A particle in a polyiamond of 42 triangles

·· ▼A ▲B ▼C ▲D ▼E ▲F ·· ·· ··
▼G ▲H ▼I ▲J ▼K ▲L ▼M ▲N ▼O ▲P
▲Q ▼R ▲S ▼T ▲U ▼V ▲W ▼X ▲Y ▼Z
▼a ▲b ▼c ▲d ▼e ▲f ▼g ▲h ▼i ··
·· ▼j ▲k ▼l ▲m ▼n ▲o ▼p ·· ··

These equilateral triangles of side 1 are joined along their common edges. Bound the lowest eigenvalue λ₁ of the continuum −∇² with hard walls. How fast do the bounds converge?

Bounds are rounded outwards (lower ones down, upper ones up), and the tabulated levels μ are rounded down. Gaps and errors come from the printed numbers.

The area is 21√3/2, so Faber–Krahn gives λ₁ ≥ 0.9990. Along the three lattice directions, chord lengths ℓ are at most (5, 5, 5) in J, K, L, T, U, V and e; (5, 5, 4) in I, M, S, W, c, d, f, g and h; (5, 4, 4) in H, N, R, X, Y, i, l, n, o and p. Each chord costs at least π²/ℓ², |∇ψ|² is 2/3 of the three squared derivatives' sum, and no triangle, listed or not, has a smaller Σ1/ℓ² than the first, so λ₁ ≥ (2π²/3)(1/25 + 1/25 + 1/25) ≥ 0.7895.

Crouzeix–Raviart functions are linear on each triangle and match only at edge midpoints. Their lowest level μ obeys μu = 16u − 4s, where s sums u over the other edges of an edge's two triangles. By Collatz–Wielandt, the largest s/u for any positive u on the 54 inner edges bounds μ from below:

edge | u | s | s/u ≤
AB | 17 | 23 + 39 = 62 | 3.648
BC | 23 | 17 + 39 + 27 = 83 | 3.609
BI | 39 | 17 + 23 + 44 + 62 = 146 | 3.744
CD | 27 | 23 + 26 + 52 = 101 | 3.741
DE | 26 | 27 + 52 + 16 = 95 | 3.654
DK | 52 | 27 + 26 + 70 + 70 = 193 | 3.712
EF | 16 | 26 + 32 = 58 | 3.625
FM | 32 | 16 + 60 + 44 = 120 | 3.750
GH | 23 | 44 + 41 = 85 | 3.696
HI | 44 | 39 + 23 + 41 + 62 = 165 | 3.750
HR | 41 | 23 + 44 + 30 + 57 = 154 | 3.757
IJ | 62 | 39 + 44 + 70 + 79 = 232 | 3.742
JK | 70 | 52 + 62 + 79 + 70 = 263 | 3.758
JT | 79 | 62 + 70 + 77 + 88 = 297 | 3.760
KL | 70 | 52 + 70 + 60 + 79 = 261 | 3.729
LM | 60 | 32 + 70 + 79 + 44 = 225 | 3.750
LV | 79 | 70 + 60 + 88 + 79 = 297 | 3.760
MN | 44 | 32 + 60 + 27 + 46 = 165 | 3.750
NO | 27 | 44 + 46 + 10 = 100 | 3.704
NX | 46 | 44 + 27 + 62 + 40 = 173 | 3.761
OP | 10 | 27 + 8 = 35 | 3.500
PZ | 8 | 10 + 19 = 29 | 3.625
QR | 30 | 41 + 14 + 57 = 112 | 3.734
Qa | 14 | 30 + 22 = 52 | 3.715
RS | 57 | 41 + 30 + 77 + 64 = 212 | 3.720
ST | 77 | 79 + 57 + 64 + 88 = 288 | 3.741
Sc | 64 | 57 + 77 + 45 + 61 = 240 | 3.750
TU | 88 | 79 + 77 + 88 + 85 = 329 | 3.739
UV | 88 | 79 + 88 + 85 + 79 = 331 | 3.762
Ue | 85 | 88 + 88 + 71 + 72 = 319 | 3.753
VW | 79 | 79 + 88 + 62 + 67 = 296 | 3.747
WX | 62 | 46 + 79 + 67 + 40 = 232 | 3.742
Wg | 67 | 79 + 62 + 63 + 48 = 252 | 3.762
XY | 40 | 46 + 62 + 19 + 23 = 150 | 3.750
YZ | 19 | 8 + 40 + 23 = 71 | 3.737
Yi | 23 | 40 + 19 + 25 = 84 | 3.653
ab | 22 | 14 + 45 + 21 = 80 | 3.637
bc | 45 | 64 + 22 + 21 + 61 = 168 | 3.734
bj | 21 | 22 + 45 + 12 = 79 | 3.762
cd | 61 | 64 + 45 + 71 + 49 = 229 | 3.755
de | 71 | 85 + 61 + 49 + 72 = 267 | 3.761
dl | 49 | 61 + 71 + 24 + 27 = 183 | 3.735
ef | 72 | 85 + 71 + 63 + 50 = 269 | 3.737
fg | 63 | 67 + 72 + 50 + 48 = 237 | 3.762
fn | 50 | 72 + 63 + 27 + 24 = 186 | 3.720
gh | 48 | 67 + 63 + 25 + 23 = 178 | 3.709
hi | 25 | 23 + 48 + 23 = 94 | 3.760
hp | 23 | 48 + 25 + 13 = 86 | 3.740
jk | 12 | 21 + 24 = 45 | 3.750
kl | 24 | 49 + 12 + 27 = 88 | 3.667
lm | 27 | 49 + 24 + 27 = 100 | 3.704
mn | 27 | 50 + 27 + 24 = 101 | 3.741
no | 24 | 50 + 27 + 13 = 90 | 3.750
op | 13 | 23 + 24 = 47 | 3.616

So μ ≥ 16 − 4×79/21 = 20/21, from bj and fg. Liu's bound 1/λ₁ ≤ 1/μ + (0.1893h)² allows for what such functions miss on triangles of side h. With h = 1 it gives λ₁ ≥ 0.9209. From above, take a continuous piecewise linear ψ with these values on the lattice with h = 1/2, where dots lie on the wall:

     ·   ·   ·   ·   ·   ·   ·
       ·   2   4   5   5   4   ·
 ·   ·   ·   6   9  10   9   6   ·   ·   ·
   ·   2   7  11  14  14  12   8   5   2   ·
     ·   7  12  16  18  17  14  10   5   2   ·
   ·   5  11  16  19  19  17  13   8   4   ·
 ·   3   8  13  17  19  18  15  10   5   ·
   ·   5   9  13  16  16  14  10   5   ·
     ·   5   8  11  12  11   9   5   ·
       ·   3   5   6   6   5   3   ·
         ·   ·   ·   ·   ·   ·   ·

With Σψ² = 7667 and Σψψ′ = 21429 over neighbouring pairs, λ₁ ≤ 32(23001 − 21429)/(23001 + 21429) ≤ 1.133. On finer meshes, the same two methods give:

h | edges | μ | lower | upper | gap/upper | time
1/2 | 234 | 1.066147 | 1.05606 | 1.12266 | 5.9% | 10 ms
1/4 | 972 | 1.080158 | 1.07755 | 1.09919 | 2.0% | 20 ms
1/8 | 3960 | 1.085167 | 1.084508 | 1.091861 | 0.67% | 60 ms
1/16 | 15984 | 1.0869976 | 1.086832 | 1.089456 | 0.24% | 0.9 s (also bounding λ₂ to λ₅)

Given λ₂ ≥ 2.59 from the last mesh, Lehmann–Goerisch with 2393 quartic functions narrows this to 1.0881271 ≤ λ₁ ≤ 1.0881355.

Against λ₁ ≈ 1.088131, halving h divides the lower bound's error by 3.03, 2.92 and 2.79 in turn, and the upper bound's by 3.12, 2.96 and 2.82. The widest corner is 300°, where ψ grows as r^(3/5), so the factor should tend to 2^(6/5) = 2.30 rather than 4.